Fermions at fillings 2/7, 4/9 and 2/3 of the lowest Landau level, with V₁ = 1, V₃ = 0.1, V₅ = 0.1 and V₇ = 0.2

Spin-polarized fermions on the infinite plane are confined to the lowest Landau level, with ν particles per flux quantum. A pair with relative angular momentum m costs Vₘ, with V₁ = 1, V₃ = 0.1, V₅ = 0.1 and V₇ = 0.2, and all others zero. We bound e, the least energy per particle, in this projected model.

Bounds are rounded outwards: lower ones down, and upper ones (the trial states' energies) up. Gaps and percentages come from the printed numbers.

The guiding centres Rⱼ have a structure factor s = ⟨|Σⱼ exp(ik·Rⱼ)|²⟩/N ≥ 0, averaged over angles and without the mean density's peak. Write x = k² and [f] = ∫s f exp(−x/2) dx. A particle has on average aₘ = 2ν − 2(−1)ᵐ + [Lₘ] ≥ 0 partners of relative angular momentum m, with Laguerre's Lₘ(x). The statistics make aₘ = 0 for even m. Pairs of holes can't be negative in number either, so aₘ ≥ 8 − 4/ν for odd m. With U = L₁ + 0.1L₃ + 0.1L₅ + 0.2L₇ = 7/5 − (16/5)x + (11/4)x² − (27/20)x³ + (5/16)x⁴ − (43/1200)x⁵ + (7/3600)x⁶ − (1/25200)x⁷, e = ½ΣVₘaₘ = 1.4ν + 1.4 + [U]/2. Since s ≥ 0, any W ≤ U has [W] ≤ [U]. A certificate is a W whose moment the constraints bound from below. Interval arithmetic proves each inequality for all x > 0.

Those are the pair constraints. For three-fermion operators O, ⟨O†O + OO†⟩ ≥ 0 gives matrix conditions on the same unknowns. T2 is for a pair with odd m and a hole with angular momentum j about it, up to some m + j. Its diagonal is aₘ/4 + [ψ] ≥ 1, where ψ = 2(i!/(i + l)!) xˡ Lᵢ⁽ˡ⁾(x)² exp(−x/2), i = min(m, j) and l = |m − j|. T1 is for three particles, up to some total angular momentum, and starts with 3a₁ + a₃ ≥ 16 − 16/(3ν).

ν = 2/7.
W = −0.2769L₀ + 0.8121L₁ − 0.1461L₂ − 0.0729L₄ + 0.0504L₅ − 0.0338L₆ + 0.1809L₇ − 0.0073L₈ + 0.0016L₁₀ + 0.0007L₁₁ = 0.5087 − 1.5091x + 3.1185x²/2 − 5.7666x³/6 + 6.0596x⁴/24 − 3.9643x⁵/120 + (27/16)x⁶/720 − 0.5455x⁷/5040 + 0.1802x⁸/40320 − 0.0545x⁹/362880 + 0.0093x¹⁰/3628800 − 0.0007x¹¹/39916800 ≤ U

x | 0.5 | 1 | 1.6 | 4.8 | 7 | 11.5 | 15
U | 0.337 | −0.121 | −0.506 | −3.864 | −5.157 | −24.56 | −6.421
W | 0.039 | −0.181 | −0.506 | −3.864 | −5.332 | −24.56 | −9.012

So [W] = −3.159 − 1.0174ν + 0.8121a₁ + 0.0504a₅ + 0.1809a₇ + 0.0007a₁₁, and e ≥ 1.8 − 120739/70000 = 5261/70000.

ν = 4/9. Use T2 for m = 1 and j = 4, with ψ = (1/12)x³(4 − x)² exp(−x/2). The optimum with pair constraints alone violates it, with a₁/4 + [ψ] = 0.439.
W = −1.038L₀ + 0.64625L₁ − 0.4L₂ + 0.185L₃ − 0.045L₄ − 0.049L₆ + 0.2L₇ + 0.365ψ = −0.50075 − 1.32725x + 3.35x²/2 − 6.025x³/6 + 6.22x⁴/24 − 3.906x⁵/120 + 1.351x⁶/720 − 0.2x⁷/5040 + 0.365ψ ≤ U

x | 0.5 | 1 | 2 | 2.7 | 5.2 | 7 | 10 | 19.1
U | 0.337 | −0.121 | −0.827 | −1.587 | −4.089 | −5.157 | −16.31 | −354
W | −0.820 | −0.763 | −0.910 | −1.588 | −4.093 | −6.044 | −26.83 | −355

So [W] = −515/144 + 0.2a₇ + 0.365(a₁/4 + [ψ] − 1) + 0.185(3a₁ + a₃ − 4), and e ≥ 91/45 − 515/288 = 337/1440.

ν = 2/3.
W = −0.4L₀ + 0.75L₁ − 0.18L₂ − 0.07L₄ + 0.06L₅ − 0.02L₆ + 0.2L₇ = 0.34 − 1.69x + 3.9x²/2 − 6.92x³/6 + 6.93x⁴/24 − 4.14x⁵/120 + 1.38x⁶/720 − 0.2x⁷/5040 ≤ U

x | 0.5 | 1 | 2.1 | 4 | 6 | 10 | 16.2
U | 0.337 | −0.121 | −0.921 | −3.179 | −4.429 | −16.31 | 0.102
W | −0.145 | −0.297 | −0.927 | −3.241 | −4.457 | −17.55 | −0.492

So [W] = −269/150 + 0.75(a₁ − 2) + 0.06(a₅ − 2) + 0.2(a₇ − 2), and e ≥ 7/3 − 269/300 = 431/300.

Upper bounds come from Hartree–Fock states. Uniform occupation gives 2νΣVₘ, and each density wave adds its direct energy less its exchange. Laughlin's 1/p state has aₘ = 0 for m < p, so its energy is at most the largest that the constraints then allow. Each crystal starts as named and is iterated towards self-consistency, which changes its pattern where marked. Six crystals that converged poorly are left out.

State | ν = 2/7 | ν = 4/9 | ν = 2/3
uniform occupation | 0.800 | 1.245 | 1.867
stripes | 0.396 (period 3.5) | 0.842 (period 3.4) | 1.658 (period 3.5)
triangular Wigner crystal | 0.376 | 0.764 | 1.634 (of holes)
triangular crystal of 3-particle bubbles | 0.403 (relaxed to another pattern) | – | 1.850 (of holes)
Laughlin fluid | 0.602 (1/3 with quasiholes) | – | –
triangular crystal of 2-particle bubbles | – | 1.016 | –
domains of Laughlin's 1/3 and 2/3 | – | 1.152 | 1.701

Optimized lower bounds follow, first from the pair constraints up to a given m, and last with one group of them left out.

Constraints | ν = 2/7 | ν = 4/9 | ν = 2/3 | Time
m ≤ 7 | 0.033 | 0.215 | 1.440 | 0.03 s
m ≤ 11 | 0.075 | 0.223 | 1.459 | 0.04 s
m ≤ 15 | 0.078 | 0.223 | 1.459 | 0.06 s
m ≤ 19 | 0.080 | 0.224 | 1.461 | 0.07 s
pairs and T1 to 15 | 0.080 | 0.327 | 1.461 | 0.2 s
pairs and T2 to 4 | 0.080 | 0.224 | 1.461 | 0.09 s
pairs and T2 to 10 | 0.088 | 0.438 | 1.468 | 0.3 s
pairs and T1 to 15 and T2 to 16 | 0.099 | 0.483 | 1.476 | 1.2 s
m ≤ 19 without aₘ ≥ 0 | −0.677 | 0.096 | 1.461 | –
m ≤ 19 without hole pairs | – | – | 1.178 | –

With gaps relative to the best trial energy:
At ν = 2/7, 0.099 ≤ e ≤ 0.376 (74%); T1 and T2 close 6.4% of the gap that pairs leave.
At ν = 4/9, 0.483 ≤ e ≤ 0.764 (37%); T1 and T2 close 48% of the gap that pairs leave.
At ν = 2/3, 1.476 ≤ e ≤ 1.634 (9.7%); T1 and T2 close 8.7% of the gap that pairs leave.

The first amplitudes at the relaxations' optima are uncertified, and 0 means under 0.0005.

m | 1 | 3 | 5 | 7
ν = 2/7: aₘ with pair constraints | 0 | 1.61 | 0 | 0
with T1 and T2 | 0 | 1.99 | 0 | 0
in the best trial state | 0.13 | 0.90 | 1.80 | 1.74
ν = 4/9: aₘ with pair constraints | 0 | 4.49 | 0 | 0
with T1 and T2 | 0.38 | 3.21 | 1.59 | 0.54
in the best trial state | 0.83 | 2.32 | 2.05 | 1.29
ν = 2/3: aₘ with pair constraints | 2.00 | 3.22 | 2.00 | 2.00
with T1 and T2 | 2.00 | 3.39 | 2.13 | 2.00
in the best trial state | 2.14 | 2.70 | 3.04 | 2.76